Casimir bounds for Fe₁₃ as a 13-site fragment of the kagome lattice

All 13 sites are Fe³⁺ (s = 5/2). H = Σ J Sᵢ·Sⱼ over 18 bonds (model values, cm⁻¹):
J = 30 on the path 9–10–…–13, 1–4, 1–5, 2–3, 2–6, 3–4, 3–7, 4–5, 4–7, 5–8, 6–9, 7–10, 7–11, 8–12, 11–13
Bound E₀, the lowest of its 1.3×10¹⁰ energies, by splitting H into solvable pieces.

Bounds are rounded outwards (lower ones down, upper ones up). Gaps, the slack and its shares come from the printed numbers.

If H is a sum of pieces, E₀ is at least the sum of their lowest eigenvalues. S(A) sums the spins on the sites A, so S(A)² = Σ s(s+1) + 2Σ Sᵢ·Sⱼ. Two such spins of sizes a and b, coupled to c (written a ⊗ b → c), have S(A)·S(B) = [c(c+1) − a(a+1) − b(b+1)]/2. Images are under (1 13)(2 9)(3 10)(4 11)(5 12).

Minimizing each bond, E₀ ≥ −18×30×(5/2)×(5/2 + 1) = −4725. That would need S₄·S(1,3,5,7) = −4×8.75 = −35, below its minimum −27.5.

A star is a site with some of its neighbours. A linear program shares the couplings among stars:
  15 S₄·S(1,3,5,7) ≥ −15×(5/2)×(10 + 1) = −412.5; likewise S₁₁·S(7,10,12,13)
  15 S₇·S(3,4,10,11) ≥ −15×(5/2)×(10 + 1) = −412.5
  15 S₃·S(2,4,7) ≥ −15×(5/2)×(15/2 + 1) = −318.75; likewise S₁₀·S(7,9,11)
  15 S₅·S(1,4,8) ≥ −15×(5/2)×(15/2 + 1) = −318.75; likewise S₁₂·S(8,11,13)
  15 S₁·S(4,5) ≥ −15×(5/2)×(5 + 1) = −225; likewise S₁₃·S(11,12)
  15 S₂·S(3,6) ≥ −15×(5/2)×(5 + 1) = −225; likewise S₉·S(6,10)
  15 S₆·S(2,9) ≥ −15×(5/2)×(5 + 1) = −225
  15 S₈·S(5,12) ≥ −15×(5/2)×(5 + 1) = −225
Pairs in several pieces get their full J: 2×15 = 30 on 1–4, 1–5, 2–3, 2–6, 3–4, 3–7, 4–5, 4–7, 5–8 (and pairs equivalent by symmetry). So E₀ ≥ −2×412.5 − 412.5 − 2×318.75 − 2×318.75 − 2×225 − 2×225 − 225 − 225 = −3862.5. No weights do better: ⟨Sᵢ·Sⱼ⟩ = −8.125 on 1–4, 11–13; −6.875 on 1–5, 4–5, 11–12, 12–13; −7.5 on 2–3, 2–6, 3–7, 5–8, 6–9, 7–10, 8–12, 9–10; −6.25 on 3–4, 4–7, 7–11, 10–11 obeys all such inequalities at this energy. But it makes S(1,4,5)² = 26.25 + 2×(−8.125 − 2×6.875) = −17.5, below its minimum 0.75.

Adding triangles:
  15 S(1,4,5)² ≥ 15×(1/2)×(3/2) = 11.25; likewise S(11,12,13)²
  30 S₂·S(3,6) ≥ −30×(5/2)×(5 + 1) = −450; likewise S₉·S(6,10)
  15 S(3,4,7)² ≥ 15×(1/2)×(3/2) = 11.25; likewise S(7,10,11)²
  30 S₈·S(5,12) ≥ −30×(5/2)×(5 + 1) = −450
Subtract the squares' s(s+1) terms, 180×8.75 = 1575. So E₀ ≥ 2×11.25 − 2×450 + 2×11.25 − 450 − 1575 = −2880.

Any state's mean energy bounds E₀ from above. A collinear state with 2, 4, 8, 9, 11 down frustrates 1–5, 3–7, 7–10, 12–13 and gives −14×187.5 + 4×187.5 = −1875. In a coupled state Sᵢ acts as gᵢS(A) (projection theorem), with g = 1 at first. Joining A to B adds the energy K times the product S(A)·S(B), where K = Σ J gᵢgⱼ over the bonds between them:
  Align S(1,13) to 5: g = 1/2.
  Align S(2,9) to 5: g = 1/2.
  Align S(3,10) to 5: g = 1/2.
  Align S(4,11) to 5: g = 1/2.
  Align S(5,12) to 5: g = 1/2.
  S(2,9) with S₆, 5 ⊗ 5/2 → 5/2: product (8.75 − 30 − 8.75)/2 = −15, K = 2×30×(1/2) = 30, energy −450; g scales by (30 − 15)/8.75 = 12/7 and −5/7.
  S(2,6,9) with S(3,10), 5/2 ⊗ 5 → 5/2: product (8.75 − 8.75 − 30)/2 = −15, K = 2×30×(1/2)×(6/7) = 180/7, energy −2700/7; g scales by (8.75 − 15)/8.75 = −5/7 and 12/7.
  S(2,3,6,9,10) with S₇, 5/2 ⊗ 5/2 → 2: product (6 − 8.75 − 8.75)/2 = −5.75, K = 2×30×(6/7) = 360/7, energy −2070/7; g scales by 1/2 and 1/2.
  S(2,3,6,7,9,10) with S(4,11), 2 ⊗ 5 → 3: product (12 − 6 − 30)/2 = −12, K = 2×30×(3/7)×(1/2) + 2×30×(1/2)×(1/2) = 195/7, energy −2340/7; g scales by (6 − 12)/12 = −1/2 and 3/2.
  S(5,12) with S₈, 5 ⊗ 5/2 → 5/2: product (8.75 − 30 − 8.75)/2 = −15, K = 2×30×(1/2) = 30, energy −450; g scales by (30 − 15)/8.75 = 12/7 and −5/7.
  S(2,3,4,6,7,9,10,11) with S(5,8,12), 3 ⊗ 5/2 → 7/2: product (15.75 − 12 − 8.75)/2 = −2.5, K = 2×30×(3/4)×(6/7) = 270/7, energy −675/7; g scales by (12 − 2.5)/15.75 = 38/63 and 25/63.
  S(1,13) with S(2…12), 5 ⊗ 7/2 → 3/2: product (3.75 − 30 − 15.75)/2 = −21, K = 2×30×(19/42)×(1/2) + 2×30×(50/147)×(1/2) = 1165/49, energy −3495/7.
So E₀ ≤ −2×450 − 2700/7 − 2070/7 − 2340/7 − 675/7 − 3495/7 = −17580/7, with S = 3/2.

method | certified E₀ | relative gap to −2638.4
18 bonds | ≥ −4725.0 | 79%
+ 55 stars | ≥ −3862.5 | 46%
+ 4 triangles | ≥ −2880.0 | 9.2%
+ mixtures of S(A)², S(B)², S(A)·S(B) on pairs, ≤ 6 connected sites, stars or bicliques (3 s) | ≥ −2866.9 | 8.7%
SDP, ⟨O†O⟩ ≥ 0 for O linear in the spins (43 moments, <0.1 s) | ≥ −3150.1 | 19%
SDP, O quadratic (1619 moments, 3 s) | ≥ −2690.5 | 2.0%
collinear | ≤ −1875.0 | 29%
coupled | ≤ −2511.4 | 4.8%
matrix-product state (80 multiplets kept, S = 3/2, 5 s) | ≤ −2638.4 | 0

Uncertified ⟨Sᵢ·Sⱼ⟩, averaged over images, in the matrix-product state (coupled state in brackets): −4.70 (−4.75) on 1–4, −4.16 (−3.57) on 1–5, −7.24 (−6.43) on 2–3, −7.25 (−7.50) on 2–6, −3.22 (−2.57) on 3–4, −4.43 (−4.93) on 3–7, −2.58 (−1.61) on 4–5, −3.17 (−3.00) on 4–7, −7.21 (−7.50) on 5–8. The last split's slack, −2638.4 + 2880 = 241.6, divides among its pieces by how far their means in that state (from unrounded correlations) exceed their minima:
piece | mean | minimum | share with images
15 S(3,4,7)² | 69 | 11.25 | 48%
15 S(1,4,5)² | 50.3 | 11.25 | 32%
30 S₂·S(3,6) | −435 | −450 | 12%
30 S₈·S(5,12) | −433 | −450 | 7%
Rounding makes the shares total 99%.